One electron on the bare nuclei of C₅H₆O (SMILES C#C/C=C/CO)

The 12 nuclei of C₅H₆O are fixed by this idealized Z-matrix, in bohr and degrees:
C1
C2 C1 2.25
C3 C2 2.7 C1 180
C4 C3 2.55 C2 121
C5 C4 2.8 C3 124 C2 180
O6 C5 2.7 C4 109 C3 120
H7 C1 2 C2 180
H8 C3 2.05 C2 118 C4 180
H9 C4 2.05 C3 120 C2 0
H10 C5 2.05 C4 113 C3 0
H11 C5 2.05 C4 110 C3 −120
H12 O6 1.85 C5 107 C4 −55
One nonrelativistic electron in ℝ³ has H = −½Δ − Σ Zᵢ/rᵢ in atomic units. We enclose the deepest levels of this ion, C₅H₆O⁴³⁺.

Bounds are rounded outwards (lower ones down, upper ones up). Percentages come from the printed numbers.

Near a nucleus Z, the other 11 attract by Φ + U₁ + U₂ + …, where the multipole Uₗ has the angular mean square (Mₗrˡ)²/(2l+1), so M₁ is the field. Its 1s level should be near e = −Z²/2 − Φ. Distances are shown rounded, but all sums use them unrounded.
C1: Φ = 6/2.25 + 6/4.95 + 6/6.63 + 6/9.35 + 8/10.8 + 1/2 + 1/6.18 + 1/6.60 + 1/9.97 + 1/10.4 + 1/10.2 ≈ 7.276, so e ≈ −25.276. The fields, 1.2 from C2, 0.25 from H7, 0.24 from C3, 0.14 from C4 and 7 more, combine to M₁ = 1.51; M₂ = 0.738 and M₃ = 0.185.
C2: Φ = 6/2.25 + 6/2.7 + 6/4.57 + 6/7.20 + 8/8.74 + 1/4.25 + 1/4.09 + 1/4.99 + 1/7.72 + 1/8.34 + 1/8.28 ≈ 9.002, so e ≈ −27.002. The fields, 1.2 from C1, 0.82 from C3, 0.29 from C4, 0.12 from C5 and 7 more, combine to M₁ = 0.284; M₂ = 0.924 and M₃ = 0.117.
C3: Φ = 6/4.95 + 6/2.7 + 6/2.55 + 6/4.73 + 8/6.51 + 1/6.95 + 1/2.05 + 1/3.99 + 1/5.03 + 1/6.04 + 1/6.22 ≈ 9.692, so e ≈ −27.692. The fields, 0.92 from C4, 0.82 from C2, 0.27 from C5, 0.24 from C1 and 7 more, combine to M₁ = 0.916; M₂ = 0.556 and M₃ = 0.260.
C4: Φ = 6/6.63 + 6/4.57 + 6/2.55 + 6/2.8 + 8/4.48 + 1/8.55 + 1/4.01 + 1/2.05 + 1/4.07 + 1/3.996 + 1/4.69 ≈ 10.063, so e ≈ −28.063. The fields, 0.92 from C3, 0.77 from C5, 0.40 from O6, 0.29 from C2 and 7 more, combine to M₁ = 0.731; M₂ = 0.564 and M₃ = 0.244.
C5: Φ = 6/9.35 + 6/7.20 + 6/4.73 + 6/2.8 + 8/2.7 + 1/11.3 + 1/5.20 + 1/4.13 + 2×1/2.05 + 1/3.69 ≈ 9.620, so e ≈ −27.620. The fields, 1.1 from O6, 0.77 from C4, 0.27 from C3, 0.24 from H10 and 7 more, combine to M₁ = 1.10; M₂ = 0.317 and M₃ = 0.286.
O6: Φ = 6/10.8 + 6/8.74 + 6/6.51 + 6/4.48 + 6/2.7 + 1/12.6 + 1/7.10 + 1/5.12 + 1/3.86 + 1/3.90 + 1/1.85 ≈ 7.200, so e ≈ −39.200. The fields, 0.82 from C5, 0.30 from C4, 0.29 from H12, 0.14 from C3 and 7 more, combine to M₁ = 1.46; M₂ = 0.341 and M₃ = 0.167.

Cutting space into disjoint balls and their exterior, with Neumann conditions, lowers every level. For a nucleus alone in a ball of radius d, the slopes of hydrogen's regular s and p solutions at Zd give floors, in units of Z²: O (d = 1.1) has its first two levels above −0.501×64 and −0.151×64; C (d = 0.9) has its first two levels above −0.504×36 and −0.183×36; H (d = 0.6) has no level under −2.557. In C4's ball the others attract by at most Σ Z/(distance − 0.9) ≈ 6/5.73 + 6/3.67 + 6/1.65 + 6/1.9 + 8/3.58 + 1/7.65 + 1/3.11 + 1/1.15 + 1/3.17 + 1/3.10 + 1/3.79, which rounds up to 14.0. The exterior's potential is harmonic, so it is lowest on some ball's surface. For each ball, here are that attraction, the floors under its first two levels, and the floor under the potential on its surface.
ball | others | first | second | surface
C1 | 10.1 | −28.3 | −16.7 | −16.8
C2 | 12.7 | −30.9 | −19.3 | −19.4
C3 | 13.5 | −31.7 | −20.1 | −20.2
C4 | 14.0 | −32.2 | −20.6 | −20.7
C5 | 13.6 | −31.8 | −20.2 | −20.3
O6 | 10.6 | −42.7 | −20.3 | −17.9
H12 (the worst H) | 13.3 | −15.9 | – | −15.0
So at most 6 levels lie under ρ = −20.7, set by C4's surface, and the ground energy is at least −42.7, against −968 for the united atom.

With that count, Temple's lower bound lies about σ²/(−20.7 − e) under the energy of a trial function with variance σ². A plain 1s has σ² ≈ M₁²/Z² + 9M₂²/2Z⁴ + 45M₃²/Z⁶. The factor 1 + Σ Uₗ(1/(lZ²) + r/((l+1)Z)), over l ≤ L, cancels those multipoles and gains about 9M₁²/4Z⁴ + 15M₂²/2Z⁶ + 525M₃²/8Z⁸.
C1: σ² ≈ 1.51²/36 + 0.738²/288 + 0.185²/1037 ≈ 0.065, and with every remainder bounded it is at most 0.067, costing 0.067/4.58 = 0.015. Polarizing gains 0.0040 + 8.8×10⁻⁵ + 1.3×10⁻⁶, and leaves σ² ≤ 0.0029, 0.00029, 0.00022 for L = 1, 2, 3.
C2: σ² ≈ 0.284²/36 + 0.924²/288 + 0.117²/1037 ≈ 0.0052, and with every remainder bounded it is at most 0.0054, costing 0.0054/6.30 = 0.00086. Polarizing gains 0.00014 + 0.00014 + 5.3×10⁻⁷, and leaves σ² ≤ 0.0031, 4.3×10⁻⁵, 2.9×10⁻⁵ for L = 1, 2, 3.
C3: σ² ≈ 0.916²/36 + 0.556²/288 + 0.260²/1037 ≈ 0.024, and with every remainder bounded it is at most 0.025, costing 0.025/6.99 = 0.0036. Polarizing gains 0.0015 + 5.0×10⁻⁵ + 2.6×10⁻⁶, and leaves σ² ≤ 0.0013, 0.00012, 3.2×10⁻⁵ for L = 1, 2, 3.
C4: σ² ≈ 0.731²/36 + 0.564²/288 + 0.244²/1037 ≈ 0.016, and with every remainder bounded it is at most 0.017, costing 0.017/7.36 = 0.0023. Polarizing gains 0.00093 + 5.1×10⁻⁵ + 2.3×10⁻⁶, and leaves σ² ≤ 0.0013, 9.5×10⁻⁵, 1.7×10⁻⁵ for L = 1, 2, 3.
C5: σ² ≈ 1.10²/36 + 0.317²/288 + 0.286²/1037 ≈ 0.034, and with every remainder bounded it is at most 0.035, costing 0.035/6.92 = 0.0051. Polarizing gains 0.0021 + 1.6×10⁻⁵ + 3.2×10⁻⁶, and leaves σ² ≤ 0.00052, 0.00016, 5.3×10⁻⁵ for L = 1, 2, 3.
O6: σ² ≈ 1.46²/64 + 0.341²/910 + 0.167²/5825 ≈ 0.033, and with every remainder bounded it is at most 0.034, costing 0.034/18.5 = 0.0018. Polarizing gains 0.0012 + 3.3×10⁻⁶ + 1.1×10⁻⁷, and leaves σ² ≤ 0.00019, 1.8×10⁻⁵, 1.2×10⁻⁵ for L = 1, 2, 3.

Lehmann's method treats the 6 functions together: if (H−λ)(H−ρ) is negative on the span of m of them, m levels lie between λ and ρ. Terms between sites are bounded by Cauchy–Schwarz. This and Ritz's upper bounds take 0.8 s of interval arithmetic. The table has each level's enclosure without polarization, its widths before rounding as L grows, and the best enclosure.
level | near | L=0 | widths at L=1, 2, 3 | best | width/Φ
1 | O6 | [−39.2016, −39.1997] | 1×10⁻⁵, 9×10⁻⁷, 5×10⁻⁷ | [−39.2009153, −39.2009147] | 8×10⁻⁶%
2 | C4 | [−28.0654, −28.0631] | 0.0002, 2×10⁻⁵, 5×10⁻⁶ | [−28.064145, −28.064140] | 5×10⁻⁵%
3 | C3 | [−27.6959, −27.6922] | 0.0002, 2×10⁻⁵, 8×10⁻⁶ | [−27.693807, −27.693798] | 9×10⁻⁵%
4 | C5 | [−27.6247, −27.6196] | 8×10⁻⁵, 2×10⁻⁵, 8×10⁻⁶ | [−27.621823, −27.621813] | 0.0001%
5 | C2 | [−27.00259, −27.00172] | 0.0005, 1×10⁻⁵, 8×10⁻⁶ | [−27.002009, −27.002000] | 0.0001%
6 | C1 | [−25.291, −25.275] | 0.0006, 7×10⁻⁵, 5×10⁻⁵ | [−25.28010, −25.28003] | 0.001%

The C levels spread over at least 2.78, from C4 up to C1. To more digits C1's e is in [−25.2759319, −25.2759318], so level 6 lies between 0.00409 and 0.00417 below it. The balls' −42.7 was 8.9% too low.